Density-matrix conditions for a square pyramid in the Hubbard model

The five sites have one orbital each, and the eight bonds are 1–2–3–4–5, 1–4, 1–5, 2–5 and 3–5. The Hamiltonian is H = −t Σ hᵢⱼ + U Σ nᵢ↑nᵢ↓, where hᵢⱼ = Σσ (c†ᵢσ cⱼσ + h.c.) hops along a bond. Here t = −1 and U = 8, so energies are in units of |t|.

We bound E₀, the lowest energy of this finite lattice model with five electrons and any spin, by minimizing ⟨H⟩ under conditions that every two-electron density matrix obeys. The dual solutions are verified in interval arithmetic.

Bounds are rounded outwards (lower ones down, upper ones up, after a tiny safety margin that can shift even round values). Gaps, gains and their percentages come from the printed numbers.

The one-electron levels are −2, −1.236, 0 (twice) and 3.236, so five free electrons leave an open shell, with one in the two orbitals at 0. The best determinant found gives E₀ ≤ −1.452 and a numerical eigenvector of spin 1/2 over 100 determinants gives E₀ ≤ −1.785, a correlation energy of 0.333.

Averaged over spin rotations and the eight permutations of the sites that preserve H, the one- and two-electron density matrices have 44 distinct entries, which fix ⟨H⟩ and are tied by ⟨Σnᵢ⟩ = 5 and ⟨c†c(Σnᵢ − 5)⟩ = 0. Condition D asks for ⟨A†A⟩ ≥ 0 for every combination A of products cc, which gives blocks of 15 singlet and 10 triplet pairs. Alone, it lets all 10 electron pairs take the ground state of two electrons with the one-body terms divided by 4. That energy is at least −0.7460 for a singlet and −0.8091 for a triplet, so E₀ ≥ 10×(−0.8091) = −8.0910. This puts 2.50 electrons in one orbital.

Q does the same for c†c†, and G for c†c less a constant, with 25 charge and 25 spin operators. T1 and T2 ask for ⟨A†A + AA†⟩ ≥ 0 with A made of ccc or of c†cc, in which three-electron terms cancel; T2 has 125 spin-½ and 50 spin-3/2 operators. Symmetry splits the blocks further.

conditions | largest block | seconds | E₀ ≥ | gap/correlation energy
DQ | 6 | 0.03 | −2.689 | 271%
DG | 7 | 0.04 | −2.340 | 167%
DQG | 7 | 0.04 | −2.201 | 125%
DQG + T1 | 10 | 0.08 | −1.982 | 59%
DQG + T2 terms within a bond | 14 | 0.06 | −2.160 | 113%
DQG + T2 terms on any two sites | 17 | 0.08 | −1.954 | 51%
DQG + T1 + T2 | 32 | 0.1 | −1.888 | 31%
DQG at Sᶻ = ½, without the spin average | 13 | 0.1 | −1.996 | 63%

The optima found violate the missing conditions by these lowest eigenvalues, for A with a unit vector of coefficients over distinct products of spin orbitals.

optimum | Q (singlet, triplet) | G (charge, spin) | T1 (spin ½, 3/2) | T2 (spin ½, 3/2)
D | −1.5, −0.25 | −3.8, −0.42 | −1.5, −0.25 | −3.8, −0.42
DQ | imposed | −0.24, −0.29 | −0.20, −0.15 | −0.42, −0.38
DG | −0.11, ≥ 0 | imposed | −0.16, −0.034 | −0.25, −0.11
DQG | imposed | imposed | −0.085, −0.061 | −0.11, −0.099
DQG + T1 | imposed | imposed | imposed | −0.037, −0.049

A most violated T2 operator at the DQG optimum has 1%, 57% and 42% of its weight on one, two and three sites. Of the 0.313 that T1 and T2 gain together, T1 alone brings 70% and T2 within bonds 13%. Taking one block out of DQG lowers its unrounded bound by 0.296 for G's spin block, 0.139 for Q's singlets, 0.120 for D's singlets and 0.009 for G's charge block, and by under 0.001 for D's triplets or Q's triplets. Some of the uncertified optimal moments compare with the symmetry-averaged trial state's as follows.

moment | DQ | DQG | all five | trial state
⟨n₁⟩ | 0.996 | 1.000 | 1.005 | 1.009
⟨n₅⟩ | 1.015 | 0.998 | 0.980 | 0.965
⟨n₁↑n₁↓⟩ | 0.032 | 0.038 | 0.040 | 0.043
⟨n₅↑n₅↓⟩ | 0.045 | 0.036 | 0.025 | 0.008
⟨h₁₂⟩ | −0.497 | −0.516 | −0.519 | −0.578
⟨h₁₅⟩ | −0.520 | −0.407 | −0.320 | −0.227
⟨S₁·S₂⟩ | −0.318 | −0.260 | −0.365 | −0.447
⟨S₁·S₅⟩ | −0.263 | −0.108 | −0.138 | −0.0003
natural occupation 2 | 1.390 | 1.244 | 1.141 | 1.049
natural occupation 3 | 0.828 | 0.916 | 0.987 | 1.000
natural occupation 4 | 0.828 | 0.916 | 0.987 | 1.000

As U varies, the first three rungs give these lower bounds.

U | best determinant | trial spin | E₀ ≤ | DQ | DG | DQG | last gap/correlation energy
−4 | −11.816 | 1/2 | −12.406 | −40.001 | −13.761 | −13.717 | 222%
1 | −5.238 | 1/2 | −5.291 | −5.424 | −5.374 | −5.345 | 102%
2 | −4.038 | 1/2 | −4.264 | −4.657 | −4.540 | −4.445 | 80%
4 | −2.569 | 1/2 | −2.857 | −3.669 | −3.456 | −3.283 | 148%
8 | −1.452 | 1/2 | −1.785 | −2.689 | −2.340 | −2.201 | 125%
16 | −0.745 | 1/2 | −0.969 | −1.792 | −1.377 | −1.279 | 138%